Bottom of the lowest band, from local energies, in a rhombohedral lattice with space group R3̄c

A particle in the infinite continuum has H = −∇² + V, where

V = 0.6 C₁ − 0.2 C₂
C₁ = cos(x − 2z) + cos(y + 2z) + cos(x − y + 2z)
C₂ = cos(3x − 2y − z) − cos(3x − y + z) − cos(2x − 3y − z) + cos(2x + y + z) + cos(x − 3y + z) − cos(x + 2y − z)

The coordinates are the phases bᵢ·r of the conventional cell's reciprocal basis, so ∇² = ∂x² + ∂x∂y + ∂y² + 0.75∂z², with energies in units of ħ²b₁²/2m. Reciprocal vectors G = (h, j, l) have integer entries with j + l − h divisible by 3, and |G|² = h² + hj + j² + 0.75l². Bound the least energy E₀, which is measured from V's mean.

Bounds are rounded outwards (lower ones down, upper ones up). Percentages come from the printed numbers.

Term by term V ≥ −(0.6×3 + 0.2×6) = −3, and subdividing the cell proves V ≥ v = −1.9. To improve on E₀ ≥ −1.9, write H = (∇ + ∇S)†·(∇ + ∇S) + ε, with S real and periodic. Here ε = V + ∇²S − |∇S|² is the local energy of exp(−S). The first term is nonnegative and annihilates exp(−S), so min ε ≤ E₀ ≤ max ε (Barta).

Build S from C₁ and C₂. Each symmetrized wave C below has −∇²C = tC, so its coefficient in ∇Cᵢ·∇Cⱼ is that in CᵢCⱼ times (tᵢ + tⱼ − t)/2.

wave | t | size at most
C₁ | 4 | 3
C₂ | 7.75 | 6
C₃ = cos(2x − y) + cos(x − 2y) + cos(x + y) | 3 | 3
C₄ = [sin(2x − y) − sin(x − 2y) − sin(x + y)] sin 3z | 9.75 | 3
C₅ = cos(3x − 2y + 2z) + cos(3x − y − 2z) + cos(2x − 3y + 2z) + cos(2x + y − 2z) + cos(x − 3y − 2z) + cos(x + 2y + 2z) | 10 | 6
C₆ = cos(4x − 2y) + cos(2x − 4y) + cos(2x + 2y) | 12 | 3
C₇ = cos(x + 4z) + cos(y − 4z) + cos(x − y − 4z) | 13 | 3
C₈ = cos(4x − 3y + z) − cos(4x − y − z) − cos(3x − 4y + z) + cos(3x + y − z) + cos(x − 4y − z) − cos(x + 3y + z) | 13.75 | 6
C₉ = cos(2x − 4z) + cos(2y + 4z) + cos(2x − 2y + 4z) | 16 | 3
C₁₀ = [sin(4x − 2y) − sin(2x − 4y) − sin(2x + 2y)] sin 3z | 18.75 | 3
C₁₁ = cos(4x − 2z) + cos(4y + 2z) + cos(4x − 4y + 2z) | 19 | 3
C₁₂ = cos(5x − 4y) + cos(5x − y) + cos(4x − 5y) + cos(4x + y) + cos(x − 5y) + cos(x + 4y) | 21 | 6
C₁₃ = cos(6x − 3y) + cos(3x − 6y) + cos(3x + 3y) | 27 | 3
C₁₄ = cos(5x + 2z) + cos(5y − 2z) + cos(5x − 5y − 2z) | 28 | 3
C₁₅ = cos(6x − 4y − 2z) + cos(6x − 2y + 2z) + cos(4x − 6y − 2z) + cos(4x + 2y + 2z) + cos(2x − 6y + 2z) + cos(2x + 4y − 2z) | 31 | 6

C₁² = 3/2 + C₃ + C₇ + (1/2) C₉, so |∇C₁|² = 6 + (5/2) C₃ − (5/2) C₇ − 2 C₉
C₁C₂ = −(1/2) C₂ + C₄ + (1/2) C₈ + C₁₀, so ∇C₁·∇C₂ = −C₂ + C₄ − (1/2) C₈ − (7/2) C₁₀
C₂² = 3 − C₃ − C₁ + C₅ − C₆ − C₁₁ + C₁₂ − C₁₃ − C₁₄ + (1/2) C₁₅, so |∇C₂|² = 93/4 − (25/4) C₃ − (23/4) C₁ + (11/4) C₅ − (7/4) C₆ + (7/4) C₁₁ − (11/4) C₁₂ + (23/4) C₁₃ + (25/4) C₁₄ − (31/8) C₁₅

For S = s₁C₁ + s₂C₂, ε has mean −6 s₁² − 23.25 s₂², and its terms include C₁ times 0.6 − 4 s₁ + 5.75 s₂² and C₂ times −0.2 − 7.75 s₂ + 2 s₁s₂.

The coefficients 0.15 and −4/155 would make ∇²S cancel V. Tuned for a term-by-term estimate, S = 0.15 C₁ − 0.027 C₂ gives
ε = −0.15194925 + 0.00419175 C₁ + 0.00115 C₂ − 0.05169375 C₃ + 0.0081 C₄ − 0.00200475 C₅ + 0.00127575 C₆ + 0.05625 C₇ − 0.00405 C₈ + 0.045 C₉ − 0.02835 C₁₀ − 0.00127575 C₁₁ + 0.00200475 C₁₂ − 0.00419175 C₁₃ − 0.00455625 C₁₄ + 0.002824875 C₁₅.
The waves add up to at most 0.6869 in size, so E₀ ≥ −0.839.

Tuned for the true minimum, S = 0.12 C₁ − 0.03 C₂ gives
ε = −0.107325 + 0.125175 C₁ + 0.0253 C₂ − 0.030375 C₃ + 0.0072 C₄ − 0.002475 C₅ + 0.001575 C₆ + 0.036 C₇ − 0.0036 C₈ + 0.0288 C₉ − 0.0252 C₁₀ − 0.001575 C₁₁ + 0.002475 C₁₂ − 0.005175 C₁₃ − 0.005625 C₁₄ + 0.0034875 C₁₅.
Subdivision proves −0.473 ≤ ε ≤ 0.37 everywhere.

Since min ε is concave in S, it can be maximized numerically, and then proved by subdivision. The listed waves join S in order of their terms' sizes in the last ε above. The shortfall is measured from the upper end of −0.15309 ≤ E₀ ≤ −0.15308, which Ritz's method and a Schur complement give in 553 fully symmetric functions (the ground state is positive, so it has that symmetry).

waves in S | rounded coefficients of C₁, C₂ | E₀ ≥ | relative shortfall | time
C₁ and C₂ | 0.12, −0.031 | −0.473 | 209% | 0.2 s
+ C₃, C₇ | 0.14, −0.025 | −0.292 | 91% | 0.8 s
+ C₄, C₉, C₁₀ | 0.15, −0.026 | −0.207 | 35% | 4.3 s
+ C₅, C₆, C₈, C₁₁, C₁₂, C₁₃, C₁₄, C₁₅ | 0.15, −0.027 | −0.174 | 14% | 0.9 s
+ 15 more from the previous row's ε | 0.15, −0.027 | −0.1565 | 2.2% | 1.8 s

The dual of the first row minimizes the energy over densities subject only to the uncertainty relation ⟨−∇²⟩ ≥ 4 ⟨C₁⟩²/⟨6 + (5/2) C₃ − (5/2) C₇ − 2 C₉⟩ and those for other mixtures of C₁ and C₂. These means are uncertified:

mean of | relaxed density | ground state
C₁ | −1.3 | −0.5
C₂ | 0 | 0.18
−∇² | 0.32 | 0.16

Second-order perturbation theory gives −0.6²×(3/2)/4 − 0.2²×3/7.75 ≈ −0.1505, which is provably too high, by about 1.7% of |E₀|.